The magnetization curve of the spin-(1, ½) Heisenberg cross-coupled ladder

Each cell n ∈ ℤ has spins aₙ and bₙ of lengths 1 and ½ (ħ = 1), and

H = H₀ − h Sᶻ_total, with H₀ = Σₙ [aₙ·aₙ₊₁ + bₙ·bₙ₊₁ + 0.25 aₙ·bₙ + 0.75 (aₙ·bₙ₊₁ + bₙ·aₙ₊₁)].

Bound M, the ground state's Sᶻ per cell, for h ≥ 0.

Bounds on energies, M and h are rounded outwards (lower ones down, upper ones up). Widths come from the printed bounds.

Let e(h) be the ground-state energy per cell. At h = 3, the translates of

K = 0.6 a₁·a₂ + 0.4 a₂·a₃ + b₁·b₂ + 0.55 a₁·b₁ − 0.3 a₂·b₂ + 0.75 a₁·b₂ + 0.4 b₁·a₂ + 0.35 b₂·a₃ − 1.05 aᶻ₁ − 1.45 aᶻ₂ − 0.5 aᶻ₃ − bᶻ₁ − 2 bᶻ₂

add up to H. The lowest sectors of K begin at −3.506 for total Sᶻ = 0 (26 states), −3.631 for 1 (22), −3.637 for 2 (13) and −3.276 for 3 (5). So e(3) ≥ −3.637.

Below, L ≤ e comes in the same way from clusters of up to nine spins, with optimized weights. These are separate certificates, which are not printed, and L(3) = −3.457 improves on the bound from K. A matrix-product state with ⟨H₀⟩ ≤ ε and magnetization m (both rounded safely) gives e ≤ U = ε − hm, rounded up. Reversing all spins shows that M ≥ 0 for h > 0. A ground state at h is a trial state at h′, so (h′ − h)M ≤ U(h) − L(h′), and the best h′ on each side gives the last column. A cluster certificate proves M = 1.5 for h > 5.361.

h | ε | m | U | L | proved M
0 | −2.3966 | 0 | −2.3966 | −2.496 | within ±0.19
0.5 | −2.3746 | 0.0764 | −2.4128 | −2.517 | 0 to 0.29
1 | −2.2864 | 0.193 | −2.4794 | −2.586 | 0 to 0.42
1.5 | −2.1276 | 0.3198 | −2.6073 | −2.7 | 0.09 to 0.53
2 | −1.896 | 0.4521 | −2.8002 | −2.891 | 0.21 to 0.66
2.5 | −1.589 | 0.5884 | −3.06 | −3.135 | 0.36 to 0.80
3 | −1.2055 | 0.7279 | −3.3892 | −3.457 | 0.50 to 0.92
3.5 | −0.7455 | 0.8694 | −3.7884 | −3.853 | 0.66 to 1.04
4 | −0.2057 | 1.0133 | −4.2589 | −4.305 | 0.81 to 1.17
4.5 | 0.4152 | 1.1594 | −4.8021 | −4.841 | 0.99 to 1.30
5 | 1.1263 | 1.309 | −5.4187 | −5.451 | 1.15 to 1.42
5.5 | 2.125 | 1.5 | −6.125 | −6.125 | 1.5

The trial magnetization rises at every step of this grid until it saturates.

At h = 2.5, the rows 1.5 and 3 give (−2.7 + 3.06)/1 ≤ M ≤ (−3.06 + 3.457)/0.5. That interval depends on the cluster (a run of sites in the order a₁, b₁, a₂, …) as follows. The row a₁…a₃ beats the −3.637 of K on the same cluster, because K has simple weights in place of the optimal ones.

best of up to three clusters of each length, by the sum of both L | L(1.5) | L(3) | M(2.5) | width, as a part of saturation | time
a₁…b₂ | −3.236 | −3.837 | 0 to 1.5 | 100% | 0.06 s
a₁…a₃ | −2.955 | −3.636 | 0.10 to 1.16 | 71% | 0.1 s
a₁…b₃ | −2.8 | −3.541 | 0.26 to 0.97 | 47% | 0.2 s
a₁…a₄ | −2.762 | −3.514 | 0.29 to 0.91 | 41% | 0.8 s
a₁…b₄ | −2.732 | −3.484 | 0.32 to 0.85 | 35% | 1 s
first table (up to 9 spins) | −2.7 | −3.457 | 0.36 to 0.80 | 29% | 9 s

The rounded table can't prove an exactly flat plateau, but it limits how wide one can be. A state of magnetization M has ⟨H₀⟩ ≥ L + hM for every row of the first table. To be a ground state it must lie at or below every trial energy, which is possible only between the fields listed here for chosen values of M.

M | ⟨H₀⟩ ≥ | lowest h | highest h
0 | −2.496 | 0 | (−2.2864 + 2.496)/0.193 ≤ 1.09
1/2 | −1.885 | (−1.885 + 2.1276)/(0.5 − 0.3198) ≥ 1.34 | (−1.2055 + 1.885)/(0.7279 − 0.5) ≤ 2.99
1 | −0.305 | (−0.305 + 0.7455)/(1 − 0.8694) ≥ 3.37 | (0.4152 + 0.305)/(1.1594 − 1) ≤ 4.52